Eight particles with a Yukawa potential in two dimensions: the lowest level of each permutation symmetry

Eight particles of equal mass move in the two-dimensional continuum at zero total momentum, with H = Σpᵢ²/2m + Σv(rᵢⱼ) over 28 pairs and v(r) = −exp(−0.2r)/r. Units are ħ = m = 1. Functions of their positions are sorted by Young diagrams, from the symmetric [8] to the antisymmetric [1,1,1,1,1,1,1,1]. Bound the bottom E of the spectrum for each diagram with at most four rows. Which orderings follow?

Bounds are rounded outwards (lower ones down, upper ones up). Gaps come from the printed numbers.

Pairs. At zero total momentum H is the sum over pairs of ap² + v with a = 2/8 (Hall–Post), so an even pair is above that operator's lowest even level, and an odd pair above its lowest odd one (0 if there is none). These are at least −3.805 and −0.272. On average, even pairs outnumber odd ones by the diagram's content, Σ(column − row).
Stars. H is also half the sum, over each choice of a central particle, of the others moving independently around it in ap² + v with a = 1/7 (Lévy-Leblond). They must fill its levels as if each column of the diagram were one kind of fermion. Let Fₙ be the sum of the lowest n states; labels such as 1p count the levels within a partial wave. A column of length n then contributes [(8 − n)Fₙ + nFₙ₋₁]/2. The lowest states are at or above −6.803 (1s), −0.597 (2s) and −0.594 (1p ×2).
diagram | content | even, odd pairs | pairs: E ≥
[8] | 28 | 28, 0 | −106.6
[7,1] | 20 | 24, 4 | −92.5
[6,2] | 14 | 21, 7 | −81.9
[6,1,1] | 12 | 20, 8 | −78.3
[5,3] | 10 | 19, 9 | −74.8
[5,2,1] | 7 | 17.5, 10.5 | −69.5
[5,1,1,1] | 4 | 16, 12 | −64.2
[4,4] | 8 | 18, 10 | −71.3
[4,3,1] | 4 | 16, 12 | −64.2
[4,2,2] | 2 | 15, 13 | −60.7
[4,2,1,1] | 0 | 14, 14 | −57.1
[3,3,2] | 0 | 14, 14 | −57.1
[3,3,1,1] | −2 | 13, 15 | −53.6
[3,2,2,1] | −4 | 12, 16 | −50.1
[2,2,2,2] | −8 | 10, 18 | −43.0
Stars beat pairs for none of these; for [2,2,2,2] they give 4 F₄ + 4 F₃ ≥ −66.4.

Upper bounds come from one determinant for each column, a product that has exactly that symmetry because the columns fill nested sets of oscillator orbitals, the lowest being exp(−r²/2s), filled in the order x, y, xx, xy, …. With Q quanta, their internal kinetic energy is (Q + 7)/2s, and their potential energy is a sum of Talmi integrals Iₖ, the means of v in the densities r²ᵏ exp(−r²/2s). As v is concave in r², any tangent α + λr² lies above it, and that solvable problem bounds E from the same side (envelope theory). The gap to the best lower bound is relative to the size of the lower bound.
diagram | Q | ⟨V⟩ | s | E ≤ | envelope: E ≤ | gap
[8] | 0 | 28I₀ | 0.0398 | −82.5 | −22.6 | 23%
[7,1] | 1 | 24I₀ + 4I₁ | 0.0604 | −60.9 | −16.1 | 34%
[6,2] | 2 | (83/4)I₀ + (13/2)I₁ + (3/4)I₂ | 0.0878 | −46.0 | −11.7 | 44%
[6,1,1] | 2 | 20I₀ + 8I₁ | 0.0899 | −44.8 | −11.7 | 43%
[5,3] | 3 | (73/4)I₀ + (15/2)I₁ + (9/4)I₂ | 0.123 | −35.6 | −8.6 | 52%
[5,2,1] | 3 | 17I₀ + 10I₁ + I₂ | 0.128 | −34.0 | −8.6 | 51%
[5,1,1,1] | 4 | (31/2)I₀ + (45/4)I₁ − I₂ + (9/4)I₃ | 0.169 | −27.6 | −6.3 | 57%
[4,4] | 4 | (33/2)I₀ + 7I₁ + (9/2)I₂ | 0.165 | −28.3 | −6.3 | 60%
[4,3,1] | 4 | (59/4)I₀ + (21/2)I₁ + (11/4)I₂ | 0.176 | −26.3 | −6.3 | 59%
[4,2,2] | 4 | 14I₀ + 12I₁ + 2I₂ | 0.181 | −25.5 | −6.3 | 58%
[4,2,1,1] | 5 | (209/16)I₀ + (209/16)I₁ − (21/16)I₂ + (51/16)I₃ | 0.23 | −21.2 | −4.6 | 63%
[3,3,2] | 5 | 12I₀ + 12I₁ + 4I₂ | 0.245 | −19.7 | −4.6 | 65%
[3,3,1,1] | 6 | (91/8)I₀ + (107/8)I₁ − (7/8)I₂ + (33/8)I₃ | 0.304 | −16.7 | −3.4 | 69%
[3,2,2,1] | 6 | (83/8)I₀ + (117/8)I₁ − (3/8)I₂ + (27/8)I₃ | 0.318 | −15.8 | −3.4 | 68%
[2,2,2,2] | 8 | (489/64)I₀ + (255/16)I₁ − (37/32)I₂ + (63/16)I₃ + (105/64)I₄ | 0.526 | −9.9 | −1.6 | 77%

What follows. The bounds order 21 of the 105 pairs of diagrams, through chains of these steps: [8] is below [6,2], [6,1,1], [5,3], [5,2,1], [5,1,1,1], [4,4], [4,3,1], [4,2,2], [4,2,1,1], [3,3,2], [3,3,1,1] and [3,2,2,1]; [7,1] is below [4,2,2], [4,2,1,1], [3,3,2], [3,3,1,1], [3,2,2,1] and [2,2,2,2]; [6,2] and [6,1,1] are below [2,2,2,2].